Counting the levels of a sum of two powers

In the continuum in three dimensions, H = −∇² + V(r) (ħ = 1, mass ½), with V(r) = r − 4/√r. For E = 6, 4.5 and 2.6, limit the number N(ℓ) of levels below E with angular momentum ℓ, and the total Σ(2ℓ + 1)N(ℓ).

Limits and their constants are rounded outwards to the digits shown (lower ones down, upper ones up), before being turned into whole counts; bounds on q may have an extra margin. The tables' limits and the percentages come from the printed numbers.

In t = ln r, N(ℓ) counts the levels of −d²/dt² − q below −λ², where λ = ℓ + ½ and q = r²(E − V). At E = 6, q = 4r^(3/2) + 6r² − r³, which peaks at r ≈ 4.9 and vanishes at 7.46. As q ≤ 69.8 ≤ 8.5², only ℓ ≤ 7 can count (Hardy). Each nodal interval needs its own share of ∫q₊^p dt, where q₊ = max(q, 0) (Bargmann for p = 1, otherwise Glaser–Martin–Grosse–Thirring):
∫q₊ dt ≈ 82.903, times 1/2, gives N ≤ 41.46/λ
∫q₊² dt ≈ 3876.7, times 3/16, gives N ≤ 726.9/λ³
∫q₊⁴ dt ≈ 1.2995×10⁷, times 945/8192, gives N ≤ 1500000/λ⁷
∫√q₊ dt ≈ 15.544, times 2/π, gives N ≤ 9.90, as V is monotonic (Calogero–Cohn)
Solvable wells in t, with y ∝ r^b, give both limits. Morse's c + A(2y − y²) has ⌈(√A − √(λ² − c))/|b| − ½⌉ levels. A negative count means none. Interval arithmetic proves:
(a) Aimed at ℓ = 0, y = (r/4.9)² allows q ≥ 69(2y − y²), so N ≥ ⌈3.653 − λ/2⌉.
(b) Aimed at ℓ = 0, y = (r/4.9)^(3/2) allows q ≤ 71(2y − y²), so N ≤ ⌈5.118 − 2λ/3⌉.
The table has the three integral limits that depend on λ, which are to be rounded down, and the lettered ones, which are to be rounded up. Then come the range that all the limits prove, Calogero and Cohn's included, and the true N from a validated node count.
ℓ | p=1 | p=2 | p=4 | (a) | (b) | proved | N
0 | 82.92 | 5820 | 192000000 | 3.40 | 4.79 | 4–5 | 5
1 | 27.7 | 216 | 87800 | 2.90 | 4.12 | 3–5 | 4
2 | 16.6 | 46.6 | 2460 | 2.40 | 3.46 | 3–4 | 3
3 | 11.9 | 16.96 | 234 | 1.90 | 2.79 | 2–3 | 3
4 | 9.22 | 7.98 | 40.2 | 1.40 | 2.12 | 2–3 | 2
5 | 7.54 | 4.37 | 9.86 | 0.90 | 1.46 | 1–2 | 2
6 | 6.38 | 2.65 | 3.06 | 0.40 | 0.79 | 1 | 1
7 | 5.53 | 1.73 | 1.13 | −0.10 | 0.12 | 0–1 | 1
The total, 121, is bracketed by 4 + 9 + 15 + 14 + 18 + 11 + 13 = 84 and 5 + 15 + 20 + 21 + 27 + 22 + 13 + 15 = 138. For ℓ ≤ 7, Bargmann alone allows 631, and all the integrals 292. Numerically, as λ rises from ½, N drops at λ ≈ 0.74, 2.45, 4.16, 5.85 and 7.52. These have Σλ ≈ 20.72 and Σλ³ ≈ 712.6, which are 50% and 98% of their Lieb–Thirring limits, 41.46 and 726.9.

At E = 4.5, q = 4r^(3/2) + 4.5r² − r³, which peaks at r ≈ 4.0 and vanishes at 6.12. As q ≤ 40.01 ≤ 6.5², only ℓ ≤ 5 can count. The integrals are about 48.239, 1290.8, 1419900 and 11.974, so N ≤ 24.12/λ, 242.1/λ³, 163800/λ⁷ and 7.63.
(a) Aimed at ℓ = 4, y = (r/3.8)^(3/2) allows q ≥ −15.96 + 55(2y − y²), so N ≥ ⌈4.444 − 2√(λ² + 15.96)/3⌉.
(b) Aimed at ℓ = 0, y = (r/4)² allows q ≥ −0.01 + 40(2y − y²), so N ≥ ⌈2.662 − √(λ² + 0.01)/2⌉.
(c) Aimed at ℓ = 0, y = (r/4)^(3/2) allows q ≤ 0.01 + 40(2y − y²), so N ≤ ⌈3.717 − 2√(λ² − 0.01)/3⌉.
ℓ | p=1 | p=2 | p=4 | (a) | (b) | (c) | proved | N
0 | 48.3 | 1940 | 21000000 | 1.75 | 2.40 | 3.40 | 3–4 | 4
1 | 16.1 | 71.8 | 9590 | 1.59 | 1.91 | 2.72 | 2–3 | 3
2 | 9.65 | 15.5 | 269 | 1.30 | 1.41 | 2.06 | 2–3 | 2
3 | 6.90 | 5.65 | 25.5 | 0.90 | 0.91 | 1.39 | 1–2 | 2
4 | 5.36 | 2.66 | 4.39 | 0.43 | 0.41 | 0.72 | 1 | 1
5 | 4.39 | 1.46 | 1.08 | −0.09 | −0.09 | 0.06 | 0–1 | 1
The total, 57, is bracketed by 3 + 6 + 10 + 7 + 9 = 35 and 4 + 9 + 15 + 14 + 9 + 11 = 62.

At E = 2.6, q = 4r^(3/2) + 2.6r² − r³, which peaks at r ≈ 2.9 and vanishes at 4.49. As q ≤ 17.24 ≤ 4.5², only ℓ ≤ 3 can count. The integrals are about 21.406, 246.22, 50199 and 8.1144, so N ≤ 10.71/λ, 46.17/λ³, 5791/λ⁷ and 5.17.
(a) Aimed at ℓ = 2, y = (r/2.8)^(3/2) allows q ≥ −5.04 + 22(2y − y²), so N ≥ ⌈2.626 − 2√(λ² + 5.04)/3⌉.
(b) Aimed at ℓ = 0, y = (r/3)² allows q ≥ 17(2y − y²), so N ≥ ⌈1.561 − λ/2⌉.
(c) Aimed at ℓ = 0, y = (r/2.9)^(3/2) allows q ≤ 18(2y − y²), so N ≤ ⌈2.329 − 2λ/3⌉.
ℓ | p=1 | p=2 | p=4 | (a) | (b) | (c) | proved | N
0 | 21.5 | 370 | 742000 | 1.09 | 1.31 | 1.996 | 2 | 2
1 | 7.14 | 13.7 | 339 | 0.82 | 0.81 | 1.33 | 1–2 | 2
2 | 4.29 | 2.96 | 9.49 | 0.38 | 0.31 | 0.67 | 1 | 1
3 | 3.06 | 1.08 | 0.91 | −0.15 | −0.19 | −0.004 | 0 | 0
The total, 13, is bracketed by 2 + 3 + 5 = 10 and 2 + 6 + 5 = 13.